Free energy of a mixed-spin Heisenberg cluster of six sites

Quantum spins a, b, c, e, f of size 1/2 and d of size 5/2 have H = ΣJ S·S′ = 2 (a·e + a·f) + b·d + c·d + d·e. With ħ and Boltzmann's constant 1, bound F = −T ln Z at T = 1.

Bounds are rounded outwards (lower ones down, upper ones up), and the gaps between them come from the printed numbers.

There are 2⁵ × 6 = 192 states. With X = S(S + 1) = 3/4 and 35/4, the means mₙ of Hⁿ over them are m₁ = 0, m₂ = ΣJ²XX′/3 = (2×4×(3/4)² + 3×(3/4)×(35/4))/3 = 129/16 and, with no triangles, m₃ = −ΣJ³XX′/6 = −(2×8×(3/4)² + 3×(3/4)×(35/4))/6 = −153/32. Exact integer traces give the next ones as 40457/256, −74055/256, 17889689/4096, −120451583/8192.

Adding angular momenta, 2 a·(e + f) ≥ −2 and d·(b + c + e) ≥ −21/4, so H ≥ −29/4. Parallel spins give the ceiling 19/4.

Z/192 is the mean over the spectrum of φ(x) = exp(−x), whose derivatives alternate in sign. A Gauss, Radau or Lobatto rule replaces the spectrum by a few weighted nodes with the same first K moments. It fixes none, one or both of those two ends as nodes, and the others are the roots of an orthogonal polynomial. By Hermite's remainder it overestimates Z if it has a node at −29/4, and otherwise underestimates it.
K = 2: Radau gives (129/970) φ(−29/4) + (841/970) φ(129/116) ≈ 187.3 + 0.3, so F ≥ −10.492.
   Radau gives (361/490) φ(−129/76) + (129/490) φ(19/4) ≈ 4.022 + 0.002, so F ≤ −6.649.
K = 3: Lobatto gives 0.06617 φ(−29/4) + 0.7418 φ(−123/211) + 0.1920 φ(19/4) ≈ 93.17 + 1.33 + 0.002, so F ≥ −9.807.
   Gauss, from the roots of 688x² + 408x − 5547, gives 0.44807 φ(−3.1514) + 0.5519 φ(2.558) ≈ 10.471 + 0.043, so F ≤ −7.610.
K = 4: Radau, from the roots of 663792x² − 945584x − 3862509, gives 0.039313 φ(−29/4) + 0.5597 φ(−1.803) + 0.4010 φ(3.227) ≈ 55.36 + 3.40 + 0.02, so F ≥ −9.332.
   Radau, from the roots of 285936x² + 1046992x − 816045, gives 0.2478 φ(−4.322) + 0.6118 φ(0.6603) + 0.1404 φ(19/4) ≈ 18.67 + 0.32 + 0.001, so F ≤ −8.201.
K = 5: Lobatto, from the roots of x² + 1.580x − 4.067, gives 0.024788 φ(−29/4) + 0.3604 φ(−2.956) + 0.4965 φ(1.376) + 0.1183 φ(19/4) ≈ 34.90 + 6.93 + 0.13 + 0.001, so F ≥ −8.995.
   Gauss, from the roots of x³ + 1.74077x² − 18.5689x − 9.25369, gives 0.154084 φ(−5.05311) + 0.56846 φ(−0.4826) + 0.27746 φ(3.795) ≈ 24.12 + 0.92 + 0.01, so F ≤ −8.478.
K = 6: Radau, from the roots of x³ − 0.90220x² − 14.804x + 6.1254, gives 0.018822 φ(−29/4) + 0.25833 φ(−3.635) + 0.51311 φ(0.4082) + 0.20974 φ(4.129) ≈ 26.50 + 9.79 + 0.34 + 0.003, so F ≥ −8.859.
   Radau, from the roots of x³ + 5.55669x² − 4.59644x − 20.1441, gives 0.087020 φ(−5.7465) + 0.4236 φ(−1.780) + 0.3851 φ(1.970) + 0.1043 φ(19/4) ≈ 27.25 + 2.51 + 0.05 + 0.0009, so F ≤ −8.652.

Twenty traces took 0.01 s. Gaps are relative to −T ln 192 − F, which is 3.49 at the last row's midpoint, and some odd K are skipped.
K | F ≥ | F ≤ | gap
6 | −8.859 | −8.652 | 5.9%
7 | −8.787 | −8.713 | 2.1%
8 | −8.764 | −8.740 | 0.69%
9 | −8.7557 | −8.7489 | 0.19%
10 | −8.7529 | −8.7511 | 0.052%
12 | −8.752017 | −8.751920 | 0.0028%
14 | −8.7519518 | −8.7519484 | 9.7×10⁻⁵%
For the lower bound at K = 6, the bond-by-bond floor −33/4 gives −9.000, and the floor −6.99 from a certified diagonalization gives −8.825.

Lieb's coherent-state bounds put Z/192 between those of classical spins of lengths S and S + 1. On this tree they are products of sinh(u)/u over bonds, where u is |J|/T times the two lengths. The shorter spins have u = 1/2 (×2), 5/4 (×3) and the longer ones 9/2 (×2), 21/4 (×3), so −18.56 ≤ F ≤ −6.08.

The susceptibility has χT = tr M²e^(−H/T)/Z, with M = ΣSᶻ. The same rules bound that trace, on the spectrum weighted by M², and it is divided by the opposite bound on Z. The mean of M² over all states is ΣX/3 = 25/6, that of M²H is (2/9)ΣJXX′ = 39/8, and higher powers of H give 3341/96, 9825/128, 312819/512, 2795139/2048. With K = 12:
T | F ≥ | F ≤ | χT ≥ | χT ≤
4 | −22.062 | −22.061 | 3.035 | 3.036
2 | −12.526 | −12.525 | 2.197 | 2.198
1 | −8.753 | −8.751 | 1.328 | 1.329
1/2 | −7.609 | −7.599 | 0.79 | 0.85
1/4 | −7.34 | −7.24 | 0.38 | 1.09